An electron in a spherical shell with a metal core and a Robin wall: local-energy bounds

In effective atomic units, H = −½∇² − 1/(r² − 4) acts in the 3D continuum region 2 < r < 6, with ψ = 0 at r = 2 and ∂ψ/∂r = 0.25ψ at r = 6. The potential is the attraction to the electron's image in a grounded metal core. Bound E, the lowest level with ℓ = 1, from both sides. Levels are counted within that sector.

Bounds are rounded outwards (lower ones down, upper ones up). Gaps come from the printed numbers.

Put r = 2 + 4x and write the radial function as f(x)/r. On 0 < x < 1,
  Hf = [−(x + 5x² + 8x³ + 4x⁴)f″ − 2f]/(32x + 160x² + 256x³ + 128x⁴).
The boundary conditions are f(0) = 0 and f′(1) = (5/3)f(1). If f > 0 inside, E lies between the extremes of the local energy e = Hf/f (Barta). For e to stay finite, f needs f″(0) = −2f′(0).

Degree 3 allows:
  f = x(4 − 4x + 3x²) = 4x − 4x² + 3x³,
  f′ = 4 − 8x + 9x²,
  f″ = −8 + 18x,
  (32x + 160x² + 256x³ + 128x⁴)·Hf = 30x² − 32x³ − 112x⁴ − 72x⁵,
  e = (15 − 16x − 56x² − 36x³)/(64 + 256x + 240x² − 16x³ + 128x⁴ + 192x⁵).
Expand both polynomials in x^j(1 − x)^(5 − j):
j | numerator | denominator | ratio
0 | 15 | 64 | 0.234
1 | 59 | 576 | 0.102
2 | 30 | 1904 | 0.016
3 | −150 | 2880 | −0.052
4 | −229 | 2160 | −0.106
5 | −93 | 864 | −0.108
The denominators are positive, so f has no other zero and e is a weighted mean of the ratios. Rows 5 and 0, rounded outwards, prove −0.108 ≤ E ≤ 0.235.

Degree 5 does better:
  f = x(3 − 3x + 6x² − 5x³ + 2x⁴) = 3x − 3x² + 6x³ − 5x⁴ + 2x⁵,
  f′ = 3 − 6x + 18x² − 20x³ + 10x⁴,
  f″ = −6 + 36x − 60x² + 40x³,
  (32x + 160x² + 256x³ + 128x⁴)·Hf = −84x³ + 6x⁴ + 132x⁵ − 80x⁶ − 160x⁷,
  e = (−42x + 3x² + 66x³ − 40x⁴ − 80x⁵)/(48 + 192x + 240x² + 208x³ + 208x⁴ − 96x⁵ − 64x⁶ + 128x⁷).
Expand both polynomials in x^j(1 − x)^(7 − j):
j | numerator | denominator | ratio
0 | 0 | 48 | 0.000
1 | −42 | 528 | −0.080
2 | −249 | 2400 | −0.104
3 | −549 | 5968 | −0.092
4 | −586 | 8960 | −0.065
5 | −404 | 8064 | −0.050
6 | −253 | 3888 | −0.065
7 | −93 | 864 | −0.108
Rows 7 and 0 prove −0.108 ≤ E ≤ 0.000.

The next level in the sector is Δ ≈ 0.611 higher. Polynomials fitted to flatten e about a numerical solution's energy, checked exactly, give:
degree | lower | upper | gap/Δ | seconds
5 | −0.113 | −0.047 | 0.11 | 0.008
7 | −0.0869 | −0.0789 | 0.013 | 0.01
9 | −0.08355 | −0.08267 | 0.0014 | 0.01
11 | −0.083170 | −0.083081 | 1.5e-4 | 0.02
14 | −0.0831274 | −0.0831247 | 4.4e-6 | 0.02
17 | −0.083126128 | −0.083126057 | 1.2e-7 | 0.06

At E ≈ −0.08313 the eigenfunction's series begins x − x² + 2.44x³ − 4.30x⁴ + 8.58x⁵, and f/3 begins x − x² + 2x³ − 1.67x⁴ + 0.667x⁵. The printed f of degree 5 has ⟨r⟩ ≈ 5.079, against 5.097 for the eigenfunction (both uncertified). Its bounds are 0.18 Δ apart, while its mean energy is only 1.9e-4 Δ above E (from unrounded values).

The sector's lowest level of H + gr² is concave in g, with slope ⟨r²⟩. Local-energy bounds put it above −0.0804727 at g = 0.0001, above −0.0857811 at g = −0.0001 and below −0.0831260 at g = 0. The two chords give 26.533 ≤ ⟨r²⟩ ≤ 26.551.